Boundary terms in a cluster bound for the infinite-U Hubbard model on the frustrated diamond chain at n = 7/9

Spin-½ electrons move on an infinite one-dimensional lattice with sites A, B and C in each cell, and the operators c are projected so that no site is doubly occupied. Each cell's bonds, with the far end's cell offset in brackets, are of two types:
  α (sides): A–B, A–C, B–A(1), C–A(1), with t = 1
  β (short diagonals): B–C, with t = −1
Coordination numbers are 4 for A, and 3 for B and C.

  H = −Σ_bonds t T_ij,

with T_ij = Σ_σ (c†_iσ c_jσ + h.c.) and n_i = n_i↑ + n_i↓. There are n = 7/9 electrons per site, or 7/3 per cell, and e is the ground-state energy per site.

Take the cluster A0 B0 C0 A1 B1 C1 A2 B2, with sites numbered 1 to 8 in that order. Sites are named by position, so B1 is site B of cell 1. Which equalities between the means of equivalent operators raise its lower bound on e most, starting from equal weights?

Bounds are rounded outwards (lower ones down, upper ones up). Gaps and percentages come from the printed numbers.

Averaging a ground state over the lattice's symmetries keeps its energy and gives equivalent terms equal means. The equivalent sites are B ~ C. So if a cluster operator h has the same total coefficient, for each type of term, as one cell of H − μ Σ n_i, then 3e − (7/3)μ = ⟨h⟩, which is at least the lowest level λ of h over all sectors of particle number and Sᶻ. Each bound has its own best μ, and a cluster's means refer to a mixture of the lowest states of h with the right density. The cluster has the bonds α 12 13 24 34 45 46 57 67 78, β 23 56. Equal weights give
  h = −(4/9)(T_12 + T_13 + T_24 + T_34 + T_45 + T_46 + T_57 + T_67 + T_78) + 0.5(T_23 + T_56) − μ[(1/3)(n_1 + n_4 + n_7) + 0.4(n_2 + n_3 + n_5 + n_6 + n_8)],
and e ≥ −0.7103 at μ ≈ 2.56. The largest sector has 560 states. Some of the means that should agree are (uncertified)
  T_12 0.450, T_13 0.450, T_24 0.416, T_34 0.416, T_45 0.373, T_46 0.373, T_57 0.489, T_67 0.489, T_78 0.205;
  T_23 −0.520, T_56 −0.489;
  n_1 0.798, n_4 0.725, n_7 0.737;
  n_2 0.740, n_3 0.740, n_5 0.755, n_6 0.755, n_8 0.959.

Upper bounds come from trial states. Uncorrelated sites, filled at random, have energy 0. A Fermi sea with one fixed spin direction on each site (a net spin of 0.39 per site) gives e ≤ −0.6430. A matrix-product state of bond dimension 16 gives e ≤ −0.6430, with Sᶻ = 7/6 per cell. A gap is the distance from a lower bound to −0.6430, relative to the energy 0.6430 gained over the uncorrelated sites.

If operators F and G are equivalent in the lattice, a multiple of F − G may be added to h, and the best one forces ⟨F⟩ = ⟨G⟩. We write S_i for the spin at i. For the five types of operator whose means disagree most, among simple ones on up to three orbitals, imposing just the most violated relation gives
  n_8 T_67 − n_6 T_78, with mean 0.289: e ≥ −0.6962;
  n_8 T_57 − n_5 T_78, with mean 0.289: e ≥ −0.6962;
  T_67 − T_78, with mean 0.284: e ≥ −0.6972;
  n_8 T_24 − n_2 T_78, with mean 0.243: e ≥ −0.7005;
  n_8 T_34 − n_3 T_78, with mean 0.243: e ≥ −0.7005.
Each step below makes such trials and keeps the best, reoptimizing all coefficients. An arrow is a translation, and ~ another symmetry.
step | F | G | their sites | ⟨F⟩, ⟨G⟩ before | both after | lower bound | its rise as a share of the starting gap
1 | n_8 T_67 | n_6 T_78 | B2 C1 A2 ~ C1 A2 B2 | 0.488, 0.199 | 0.384 | −0.6962 | 21%
2 | n_8 T_57 | n_3 T_46 | B2 B1 A2 ~ C0 A1 C1 | 0.486, 0.266 | 0.376 | −0.6885 | 11%
3 | n_2 T_48 | n_8 T_27 | B0 A1 B2 ~ B2 B0 A2 | 0.027, −0.165 | −0.091 | −0.6857 | 4.2%
4 | S_1·S_3 | S_7·S_8 | A0 C0 ~ A2 B2 | 0.146, −0.100 | 0.144 | −0.6843 | 2.1%
5 | n_3 T_47 | n_6 T_14 | C0 A1 A2 ~ C1 A0 A1 | −0.082, −0.236 | −0.154 | −0.6821 | 3.3%
6 | n_1 | n_4 | A0 → A1 | 0.807, 0.677 | 0.725 | −0.6779 | 6.2%
7 | n_5 n_6 n_7 | n_1 n_2 n_3 | B1 C1 A2 ~ A0 B0 C0 | 0.399, 0.265 | 0.335 | −0.6751 | 4.2%
8 | n_8 S_2·S_7 | n_2 S_4·S_8 | B2 B0 A2 ~ B0 A1 B2 | 0.077, −0.060 | −0.005 | −0.6743 | 1.2%
9 | n_1 T_25 | n_4 T_58 | A0 B0 B1 → A1 B1 B2 | −0.053, −0.166 | −0.086 | −0.6733 | 1.5%

At step 2 the largest mismatch, 0.237 between T_25 and T_58, would have gained 0.0002, against 0.0077 for the one kept. Steps 1, 2, 3, 4, 5, 7, 8 and 9 bring in operators that h did not contain. Rounded to three decimals, the final certificate, at μ = 2.29, adds to h
  0.316(n_8 T_67 − n_6 T_78) + 0.231(n_8 T_57 − n_3 T_46) + 0.11(n_2 T_48 − n_8 T_27) + 0.034(S_1·S_3 − S_7·S_8) + 0.061(n_3 T_47 − n_6 T_14) + 0.276(n_1 − n_4) + 0.107(n_5 n_6 n_7 − n_1 n_2 n_3) + 0.045(n_8 S_2·S_7 − n_2 S_4·S_8) + 0.051(n_1 T_25 − n_4 T_58).
With 0, 1, 2, … electrons the lowest levels are about 0.00, −1.82, −3.33, −4.83, −6.27, −7.19, −7.363, −7.363, −6.94. The proved minimum gives e ≥ [−7.3630 + 2.29 × 7/3]/3 ≥ −0.6733.

Optimizing the weights of H's terms imposes 15 relations and gives −0.6667. Whole families add next to nothing to that. The trials were of T_ij, n_i n_j, S_i·S_j and n_k n_i n_j, each alone, and of those on two orbitals together.

The gap 0.0237 of the best bound splits among the terms of H by the difference of their uncertified means:
term | coefficient per site | mean in the bound | in the best trial state | part of the gap
T_ij on α bonds | −4/3 | 0.40000 | 0.38096 | 0.0254
T_ij on β bonds | 1/3 | −0.40000 | −0.40544 | −0.0018
These approximate parts add up to 0.0236.

Result: −0.6667 ≤ e ≤ −0.6430, a gap of 3.7%. The lower bound comes from optimizing the weights of H's terms, by a separate certificate that is not shown.